Diffusion coefficient of a generalized exclusion process with up to 2 particles a site

Each site of an infinite chain holds 0 to 2 particles. Strings of adjacent sites change at these rates:
10 ⇌ 01: 1 both ways
11 ⇌ 02: 4 forward, 2 back
20 ⇌ 11: 2 forward, 4 back
21 ⇌ 12: 2 both ways
In equilibrium the sites are independent, and 0, 1, 2 have probabilities 9/14, 3/14, 1/7. Particles are conserved, so there is no gap: if nothing else is conserved, hydrodynamics predicts that a wave of small wave number k relaxes at the rate Dk². Bound the Green–Kubo coefficient D.

Bounds are rounded outwards (lower ones down, upper ones up). Percentages come from the printed bounds, and the one after “at least” is rounded down.

The density is 1/2, and the particle number's variance per site is χ = 15/28. By the Varadhan–Spohn formula, Dχ is the infimum of ΣPc(d + δG)². The sum is over the forward moves, of probability P, rate c and particle displacement d, and δG is the change in any weighted count G of local patterns. G = 0 gives Dχ ≤ (27/196) + (9/196)(4) + (9/98)(2) + (3/98)(2) = 111/196, so D ≤ 37/35.

Upper bounds. Let N count a pattern, with * for any site. Scaling one count optimally removes b²/A, where b = ΣPc·d·δG and A = ΣPc·δG². For G = N(12) − N(21), the flux Pc splits by (d, δG) as (1, −1): 270/2401, (1, 0): 453/1372, (1, 1): 459/4802, (1, 2): 135/4802. The distinct gains from a pattern of up to 3 sites that contains no 0, alone or less its mirror image:
G | b | A | D ≤
N(12) | 27/1372 | 1377/9604 | 1.053
N(112) | 81/19208 | 0.08500 | 1.057
N(122) | 27/9604 | 0.02461 | 1.057
N(12) − N(21) | 27/686 | 1539/4802 | 1.049
N(112) − N(211) | 81/9604 | 0.1442 | 1.057
N(122) − N(221) | 27/4802 | 0.04349 | 1.056
Together, N(12) − N(21), N(112) − N(211) and N(1*2) − N(2*1) have A = [[1539/4802,0.11085,27/4802], [0.11085,0.14424,324/2401], [27/4802,324/2401,918/2401]] and b = (27/686, 81/9604, 0). The weights −A⁻¹b = (−0.151, 0.0828, −0.0270) remove b·A⁻¹b, and give D ≤ 1.048.

Lower bounds. Take other reversible rates a, of either sign, on the same moves, such that forward minus backward rates in a window equal h(window less its last site) − h(window less its first). Then ΣPa·δG = 0 for every G, and Cauchy–Schwarz gives Dχ ≥ (ΣPad)²/Σ(Pa²/c).
With each rule padded to 2 sites, take a = 3 for 10→01, 14 for 11→02, 7 for 20→11, 4 for 21→12. Then h = 3[1] + 7[2], where brackets test a pattern. So Dχ ≥ (51/28)²/(1173/196), and D ≥ 119/115.
With each rule padded to 4 sites, take a = 6 for 0100→0010, 6 for 0101→0011, 5 for 0102→0012, 6 for 1100→1010, 6 for 1101→1011, 5 for 1102→1012, 5 for 2100→2010, 5 for 2101→2011, 4 for 2102→2012, 24 for 0110→0020, 26 for 0111→0021, 26 for 0112→0022, 22 for 1110→1020, 24 for 1111→1021, 24 for 1112→1022, 22 for 2110→2020, 24 for 2111→2021, 24 for 2112→2022, 12 for 0200→0110, 11 for 0201→0111, 11 for 0202→0112, 13 for 1200→1110, 12 for 1201→1111, 12 for 1202→1112, 13 for 2200→2110, 12 for 2201→2111, 12 for 2202→2112, 8 for 0210→0120, 11 for 0211→0121, 8 for 0212→0122, 11 for 1210→1120, 14 for 1211→1121, 11 for 1212→1122, 8 for 2210→2120, 11 for 2211→2121, 8 for 2212→2122. Then h = 6[*1*] − [*12] + 12[*2*] + [*21] + [*22] + [1*2] − 4[111] − 4[112] + [12*] + 2[121] − 2[122] + [2*1] + [2*2] − [21*] − 4[211] + [22*] − 2[221] − 2[222]. So Dχ ≥ (321/98)²/(368115/19208), and D ≥ 1.045.

Optimizing over all patterns, or all such rates, within a window:
sites | independent choices of a | D ≥ | D ≤ | seconds
2 | 2 | 1.034 | 1.0482 | 0.01
3 | 2 | 1.034 | 1.04731 | 0.01
4 | 8 | 1.0455 | 1.04717 | 0.09
5 | 16 | 1.0457 | 1.04714 | 0.9
6 | 54 | 1.04685 | – | 0.6

So 1.04685 ≤ D ≤ 1.04714, a width of 0.028% of the upper bound. The uncorrelated estimate G = 0 is too high by at least 0.95%. With the same rates at other densities (a on 5 sites, G on 4):
density | bound from G = 0 | D ≥ | D ≤
31/758 | 1.003 | 1.001 | 1.002
13/92 | 1.013 | 1.009 | 1.010
5/4 | 1.182 | 1.165 | 1.169
39/22 | 1.419 | 1.411 | 1.413